A strict-correlation bound on the ground state of five electrons hopping on 10 sites of a body-centred cubic lattice

A finite lattice model has five spin-polarized electrons, at most one per site. With coordinates in units of 1/√3, the sites are A (3,4,0), B (2,1,1), C (2,3,1), D (1,0,2), E (1,2,2), F (3,2,2), G (0,1,3), H (2,1,3), J (0,3,3), K (1,2,4). The Coulomb pair energy 120/r is rounded to w = 120, 104, 73, 63, 60, 48, 42, 40 at squared distances r² = 1, 4/3, 8/3, 11/3, 4, 19/3, 8, 9. A uniform field, adding 24 per unit of the first coordinate, gives the rounded site energies v = A 72, B 48, C 48, D 24, E 24, F 72, G 0, H 48, J 0, K 24. With n_i counting the particles on site i, the Hamiltonian is Ĥ = T + Σ v_i n_i + W, where W is the total repulsion and T hops with amplitude −t = −50 along the bonds AC, BD, BE, BF, CE, CF, DG, DH, EG, EH, EJ, FH, GK, HK, JK. E₀ is its lowest eigenvalue.

Bounds are rounded outwards (lower ones down, upper ones up). Gaps come from the printed numbers.

The pair energies are
   B   C   D   E   F   G   H   J   K
A 63 120  42  60  73  40  48  48  42
B    104 120 120 120  73 104  60  63
C         63 120 120  60  73  73  63
D            104  73 120 120  63  73
E                104 120 120 120 104
F                     63 120  63  73
G                        104 104 120
H                             73 120
J                                120

Upper bounds. Without hopping, the best configuration (list of occupied sites) is ADFGJ, with repulsion 42 + 73 + 40 + 48 + 73 + 120 + 63 + 63 + 63 + 104 = 689 and site energy 168, so E₀ ≤ 857. A trial vector from diagonalizing 252 states gives E₀ ≤ 630.13, with ⟨n⟩ = A 0.88, B 0.37, C 0.28, D 0.68, E 0.14, F 0.50, G 0.50, H 0.22, J 0.90, K 0.53. Gaps are relative to the 226.87 that hopping gains.

Lower bounds. For any potential u, Ĥ = (T + Σ (v_i + u_i) n_i) + (W − Σ u_i n_i). The first part describes free fermions, and is at least the sum of its lowest filled levels, which are rounded down here. The second is classical, and is at least its minimum over the 252 configurations.
1. Take u = 0. The filled levels sum to −136.91 − 39.96 − 29.40 + 8.85 + 17.96 = −179.46. The classical minimum is 670, at ADFJK. So E₀ ≥ 490.54 (gap 62%).
2. Take u = −v, which leaves bare hopping. The filled levels sum to −166.10 − 77.22 − 55.14 − 23.82 − 18.56 = −340.84. The classical minimum is 689 + 168 = 857, at ADFGJ. So E₀ ≥ 516.16 (gap 50%).
3. Take the mean field of the trial occupations, Σ_{j≠i} w_ij ⟨n_j⟩, rounded and shifted: u = (0, 164, 183, 106, 277, 134, 163, 215, 82, 147). The filled levels sum to 21.48 + 55.89 + 72.17 + 136.42 + 161.60 = 447.56. The classical minimum is 998 − 1002 = −4, at BCEGH. So E₀ ≥ 443.56 (gap 82%).
4. Maximize over u, which is Kohn–Sham theory with the strictly correlated functional, and round: u = (0, 85.5, 111, 78, 160.5, 74, 115, 94.5, 82.5, 96). The filled levels sum to −32.21 + 40.55 + 50.12 + 85.21 + 114.11 = 257.78. The classical minimum is 717 − 377.5 = 339.5, at ABGHJ (tied with ACDJK, ADEFK, ADFGJ, ADFJK and BCGHJ). So E₀ ≥ 597.28 (gap 14%).

Before u is rounded, mixtures of the free ground states and of the classical minima share one density, A 0.83, B 0.46, C 0.26, D 0.54, E 0.21, F 0.45, G 0.46, H 0.46, J 0.79, K 0.54 (uncertified). The determinant of the filled levels is itself a trial state, with energy at most 641.8. The gap of 32.85 has two sources: the trial vector lies 8.76 above step 4's sum of levels and 24.09 above its classical minimum. Eight of the vector's likeliest configurations are
configuration | repulsion W | Σu | W − Σu above its minimum | probability
ADFJK | 670 | 330.5 | 0 | 0.132
ADFGJ | 689 | 349.5 | 0 | 0.099
ABFGJ | 707 | 357 | 10.5 | 0.050
ACDJK | 707 | 367.5 | 0 | 0.049
ABDJK | 694 | 342 | 12.5 | 0.049
ACDGJ | 733 | 386.5 | 7 | 0.037
ABGHJ | 717 | 377.5 | 0 | 0.032
ADGHJ | 762 | 370 | 52.5 | 0.031

Changing the hopping, with u optimized anew and each gap relative to that hopping's gain:
t | E₀ ≥, with u = 0 | E₀ ≥, best u | E₀ ≤ | gap
2 | 741.0 | 853.72 | 855.39 | 104%
8 | 727.7 | 831.77 | 838.73 | 38%
20 | 674.1 | 772.78 | 788.50 | 23%
50 | 490.5 | 597.28 | 630.13 | 14%
80 | 292.6 | 403.95 | 448.34 | 11%
200 | −518.2 | −402.78 | −346.16 | 4.7%